Order of two Bloch levels at Γ in a simple cubic lattice with space group Pa3̄

A particle in the infinite continuum has H = −∇² + V, with

V = −5 C₁ − C₂
C₁ = cos x cos y cos z
C₂ = cos 2x sin 2y sin z + cyclic

Lengths are in units of a/2π and energies of (2πħ/a)²/2m, for a cube of side a. Reciprocal vectors G = (h, j, l) have integer entries, and |G|² = h² + j² + l².

At Bloch vector k = (0, 0, 0), sector A is even under (x, y, z) → (x + π, y, −z + π), and odd under (−x + π, y + π, z) and (x, −y + π, z + π). Sector B is even under (−x + π, y + π, z) and (x + π, y, −z + π), and odd under (x, −y + π, z + π). Bound their lowest levels, E_A and E_B, and Δ = E_B − E_A. “+ cyclic” adds the two images, under x → y → z → x, of all the terms before it in its sum.

Bounds are rounded outwards (lower ones down, upper ones up), and each term in a sum's upper bound is rounded up. Percentages, and bounds on Δ for this V, come from the printed numbers.

Term by term V ≥ −(5×1 + 1×3) = −8, and subdividing the cell proves V ≥ v = −5.01.

Sector A has symmetrized waves of kinetic energy 1, 2, 2, …, of which eight are needed.

function | kinetic energy t | mean square
f₁ = cos y | 1 | 1/2
f₂ = cos x cos z | 2 | 1/4
f₃ = cos 2x sin y sin z | 6 | 1/8
f₄ = cos x cos 2y cos z | 6 | 1/8
f₅ = sin x cos y sin 2z | 6 | 1/8
f₆ = sin 2x sin 2y cos 2z | 12 | 1/8
f₇ = cos 2x sin 3y sin z | 14 | 1/8
f₈ = sin x cos 3y sin 2z | 14 | 1/8

C₁f₁ = (1/2) f₂ + (1/2) f₄
C₂f₁ = (1/2) f₃ + (1/2) f₅ + (1/2) f₆ + (1/2) f₇ + (1/2) f₈
Vf₁ = −2.5 f₂ − 0.5 f₃ − 2.5 f₄ − 0.5 f₅ − 0.5 f₆ − 0.5 f₇ − 0.5 f₈

So f₁ has energy θ = 1, and squared couplings (after normalization) w₂ = 2.5²/2 = 3.125, w₃ = 0.5²/4 = 0.0625, w₄ = 2.5²/4 = 1.5625, w₅ = 0.5²/4 = 0.0625, w₆ = 0.5²/4 = 0.0625, w₇ = 0.5²/4 = 0.0625 and w₈ = 0.5²/4 = 0.0625. W = V − v is nonnegative with mean 5.01 in f₁, so Cauchy–Schwarz gives W ≥ |Wf₁⟩⟨Wf₁|/⟨f₁, Wf₁⟩ (Aronszajn). This rank-one term lifts the lowest level of −∇² + v from −4.01 to at least E, for any E between that and the next level, −3.01, at which Σ w/(t + v − E) ≤ 5.01²/(E + 4.01) − 5.01. At E = −3.15 the left side is 3.125/0.14 + 1.6875/4.14 + 0.0625/10.14 + 0.125/12.14 ≤ 22.322 + 0.408 + 0.007 + 0.011 = 22.748 and the right is at least 24.176, so E_A ≥ −3.15. V averages 0 in f₂, so f₁ + u f₂ has energy (1 − 2.5 u + u²)/(1 + 0.5 u²), and u = 1.1 gives E_A ≤ −0.33.

Sector B starts at t = 1, 2, 3, …, of which eight are needed.

function | t | mean square
g₁ = sin z | 1 | 1/2
g₂ = sin 2x sin y sin z | 6 | 1/8
g₃ = sin x cos 2y cos z | 6 | 1/8
g₄ = cos x cos y sin 2z | 6 | 1/8
g₅ = cos 2x sin 2y | 8 | 1/4
g₆ = cos 2x sin 2y cos 2z | 12 | 1/8
g₇ = sin 2x sin y sin 3z | 14 | 1/8
g₈ = sin x cos 2y cos 3z | 14 | 1/8

C₁g₁ = (1/2) g₄
C₂g₁ = −(1/2) g₂ + (1/2) g₃ + (1/2) g₅ − (1/2) g₆ + (1/2) g₇ − (1/2) g₈
Vg₁ = 0.5 g₂ − 0.5 g₃ − 2.5 g₄ − 0.5 g₅ + 0.5 g₆ − 0.5 g₇ + 0.5 g₈

Here θ = 1, and w₂ = 0.5²/4 = 0.0625, w₃ = 0.5²/4 = 0.0625, w₄ = 2.5²/4 = 1.5625, w₅ = 0.5²/2 = 0.125, w₆ = 0.5²/4 = 0.0625, w₇ = 0.5²/4 = 0.0625 and w₈ = 0.5²/4 = 0.0625. Now W has mean 5.01, and E = −3.02 lies between −4.01 and −3.01. The sum is 1.6875/4.01 + 0.125/6.01 + 0.0625/10.01 + 0.125/12.01 ≤ 0.421 + 0.021 + 0.007 + 0.011 = 0.460, against 5.01²/0.99 − 5.01 ≥ 20.343, so E_B ≥ −3.02. V averages 0 in g₄, so g₁ + u g₄ has energy (1 − 1.25 u + 1.5 u²)/(1 + 0.25 u²), and u = 0.47 gives E_B ≤ 0.71.

So far −2.69 ≤ Δ ≤ 3.86, which leaves the order open. Now let P project on a sector's n functions of least kinetic energy, listed above or not. Ritz's upper bound ignores the rest. Schur's lower bound keeps the couplings to them, but lowers V to −5.01 among them. Aronszajn's lowers W = V + 5.01 ≥ 0 to WP(PWP)⁻¹PW, and also bounds the second level, which Temple's inequality needs.

sector | n | Ritz (upper) | Schur | Aronszajn | Temple | (upper − best lower)/splitting | time
A | 1 | 1.00 | −3.73 | −3.15 | no bound | 282% | 6 ms
A | 3 | −0.33 | −2.05 | −2.02 | no bound | 115% | 6 ms
A | 7 | −0.56 | −1.35 | −1.15 | −1.94 | 40% | 4 ms
A | 19 | −0.849 | −0.882 | −0.880 | −0.967 | 2.1% | 7 ms
A | 43 | −0.8709 | −0.8728 | −0.8728 | −0.8830 | 0.13% | 15 ms
A | 100 | −0.872405 | −0.872430 | −0.872430 | −0.872692 | 0.0017% | 46 ms
B | 1 | 1.00 | −3.02 | −3.02 | no bound | 273% | 4 ms
B | 3 | 1.00 | −1.41 | −1.09 | no bound | 142% | 4 ms
B | 7 | 1.00 | −0.49 | −0.17 | no bound | 79% | 5 ms
B | 16 | 0.627 | 0.582 | 0.584 | 0.087 | 2.9% | 6 ms
B | 38 | 0.6009 | 0.5988 | 0.5989 | 0.5554 | 0.14% | 12 ms
B | 86 | 0.599337 | 0.599305 | 0.599305 | 0.598033 | 0.0022% | 29 ms
B | 193 | 0.59930956 | 0.59930945 | 0.59930944 | 0.59930214 | 7.5×10⁻⁶% | 0.1 s

Hence 1.47171445 ≤ Δ ≤ 1.47173956, and A is lower. Among all the levels at this k (uncertified), E_A is shared by bands 2 to 4 and E_B is shared by bands 5 to 7.

First-order perturbation theory gives Δ = 0, missing the splitting. Second order gives 1 − 3.125/1 − 1.6875/5 − 0.0625/11 − 0.125/13 ≈ −2.478 for A, which is provably too low, by about 109% of |Δ|. For B it gives 1 − 1.6875/5 − 0.125/7 − 0.0625/11 − 0.125/13 ≈ 0.629, which is provably too high, by about 2.0% of |Δ|.

By Hellmann–Feynman, ⟨C⟩ is a level's slope in that term's amplitude. Every term has mean 0 in f₁ and g₁. The means in the converged states are uncertified, and the last column is proved.

term | mean in state A | in state B | Δ without the term
C₁ | 0.54 | 0.15 | [−0.0177, −0.0176]
C₂ | 0.05 | 0.12 | [1.50, 1.51]

Removing C₁ reverses the order.